Lower bounds from smaller clusters, for charges (+3, +3, −2, −4) of masses (10, 3, 2, 1) in a plane

Four point charges move in a continuous plane, with H = Σ pᵢ²/2mᵢ + Σᵢ<ⱼ qᵢqⱼ/rᵢⱼ and ħ = 1. Particles 1 to 4 have charges +3, +3, −2, −4 and masses 10, 3, 2, 1. E is the bottom of the spectrum, at zero total momentum. Labels such as 13 name groups of particles. Bound E by splitting H.

Bounds are rounded outwards (lower ones down, upper ones up). Gaps, and percentages of them, come from the printed numbers.

If H is split into pieces, E is at least the sum of their ground energies. An attraction −g/r with kinetic energy νk²/2, where the momentum k is conjugate to the separation, has the ground energy −2g²/ν. An isolated pair has ν = 1/mᵢ + 1/mⱼ:
attracting pairs | g | ν | energy alone
13 | 6 | 0.6 | −120
14 | 12 | 1.1 | −261.8
23 | 6 | 5/6 | −86.4
24 | 12 | 4/3 | −216

Drop the repulsions (12, 34) and divide each particle's kinetic energy equally among its attractions. Rounded down, the pairs get ν₁₃ = 0.3; ν₁₄ = 0.55; ν₂₃ = 5/12; ν₂₄ = 2/3, so E ≥ −2[36/0.3 + 144/0.55 + 36/(5/12) + 144/(2/3)] ≥ −1368.5. Better, particle 1 gives 0.44 to 13 and 0.56 to 14; 2 gives 0.3 to 23 and 0.7 to 24; 3 gives 0.56 to 13 and 0.44 to 23; 4 gives 0.59 to 14 and 0.41 to 24. Then ν₁₃ = 0.324; ν₁₄ = 0.646; ν₂₃ = 0.32; ν₂₄ = 0.6433, and E ≥ −2[36/0.324 + 144/0.646 + 36/0.32 + 144/0.6433] ≥ −1340.8.

At zero total momentum p₁ can be eliminated, and any combination Σcₙpₙ with cⱼ − cᵢ = 1 (and c₁ = 0) is conjugate to the separation of i and j. A semidefinite program picks
k₁₃ = 0.29p₂ + p₃ + 0.15p₄, ν₁₃ = 0.42
k₁₄ = 0.34p₂ + 0.16p₃ + p₄, ν₁₄ = 0.819
k₂₃ = −0.45p₂ + 0.55p₃ − 0.13p₄, ν₂₃ = 0.478
k₂₄ = −0.47p₂ − 0.12p₃ + 0.53p₄, ν₂₄ = 0.913
To three decimals, Σνk² is 0.428p₂² + 0.599p₃² + 1.093p₄² + 0.199p₂·p₃ + 0.195p₂·p₄ + 0.204p₃·p₄, and twice the kinetic energy is 0.433p₂² + 0.6p₃² + 1.1p₄² + 0.2p₂·p₃ + 0.2p₂·p₄ + 0.2p₃·p₄. Unrounded, the latter minus the former is positive semidefinite. So E ≥ −2[36/0.42 + 144/0.819 + 36/0.478 + 144/0.913] ≥ −989.2.

A triple can also keep part of a repulsion. Each takes a positive part of the kinetic form, which fixes its three ν (rounded here, with their shares of the isolated values; the rest of each is spent in triples that lack that pair). Its energy is at least inf (hφ)/φ for its Hamiltonian h and any φ > 0 (Barta). Here log φ is a polynomial of 255 terms in compactified distances, and Bernstein expansions verify the infimum. With optimized shares:
134: potential −4.2/r₁₃ − 3.84/r₁₄ + 4.8/r₃₄, with ν₁₃ = 0.3246 (54%), ν₁₄ = 0.2775 (25%), ν₃₄ = 0.2153 (14%). Its pair 13 alone would have −108.7, and the triple is above −112.26.
234: potential −3.42/r₂₃ − 2.4/r₂₄ + 3.2/r₃₄, with ν₂₃ = 0.3587 (43%), ν₂₄ = 0.2188 (16%), ν₃₄ = 0.0785 (5.2%). Its pair 23 alone would have −65.22, and the triple is above −68.79, by a smaller φ of 107 terms.
123: potential −1.8/r₁₃ − 2.58/r₂₃ + 1.53/r₁₂, with ν₁₃ = 0.2111 (35%), ν₂₃ = 0.3272 (39%), ν₁₂ = 0.0335 (7.7%). Its pair 23 alone would have −40.69, and the triple is above −58.55, by a smaller φ of 71 terms.
124: potential −8.16/r₁₄ − 9.6/r₂₄ + 7.47/r₁₂, with ν₁₄ = 0.8011 (73%), ν₂₄ = 1.0432 (78%), ν₁₂ = 0.1148 (26%). Its pair 24 alone would have −176.7, and the triple is above −251.14, by a smaller φ of 71 terms.
So E ≥ −112.26 − 68.79 − 58.55 − 251.14 ≥ −490.8.

From above, 200 correlated Gaussians give E ≤ −405.8, in ball arithmetic. Relative to that energy:
pieces | E ≥ | gap | seconds
pairs, equal shares | −1368.5 | 237% | –
pairs, tuned shares | −1340.8 | 230% | –
pairs, mixed momenta | −989.2 | 144% | 0.02
triples | −490.8 | 21% | 240
Thus −490.8 ≤ E ≤ −405.8, from the row for triples. Triples close 85% of the gap that pairs leave.

The rest is uncertified. The triples' own trial energies add up to −466.2, so up to about 29% of their gap comes from bounding them, and the rest from the splitting. With the repulsions dropped, the best triples would give about −928. In the Gaussian state the repulsion is 169 (12) and 138 (34), or 53% of the pairs' gap of 583.4. Each triple's mean in that state exceeds its bound. The last column is the loss, relative to |E|, of the best splitting without that triple and its copies.
triple | mean | excess, over all copies | loss without it
134 | −89.92 | 22.34 | 9.0%
234 | −47.33 | 21.46 | 7.1%
123 | −46.36 | 12.19 | 2.0%
124 | −222.22 | 28.92 | 45%

The relaxations' optimal ⟨1/r⟩, beside the Gaussian state's:
pairs | coupling | pairs' optimum | triples' optimum | Gaussians
12 | +9 | dropped | 17 | 18.8
13 | −6 | 57.1 | 34 | 28.7
14 | −12 | 58.6 | 37 | 36.8
23 | −6 | 50.2 | 29 | 24.0
24 | −12 | 52.6 | 31 | 30.0
34 | +8 | dropped | 13 | 17.3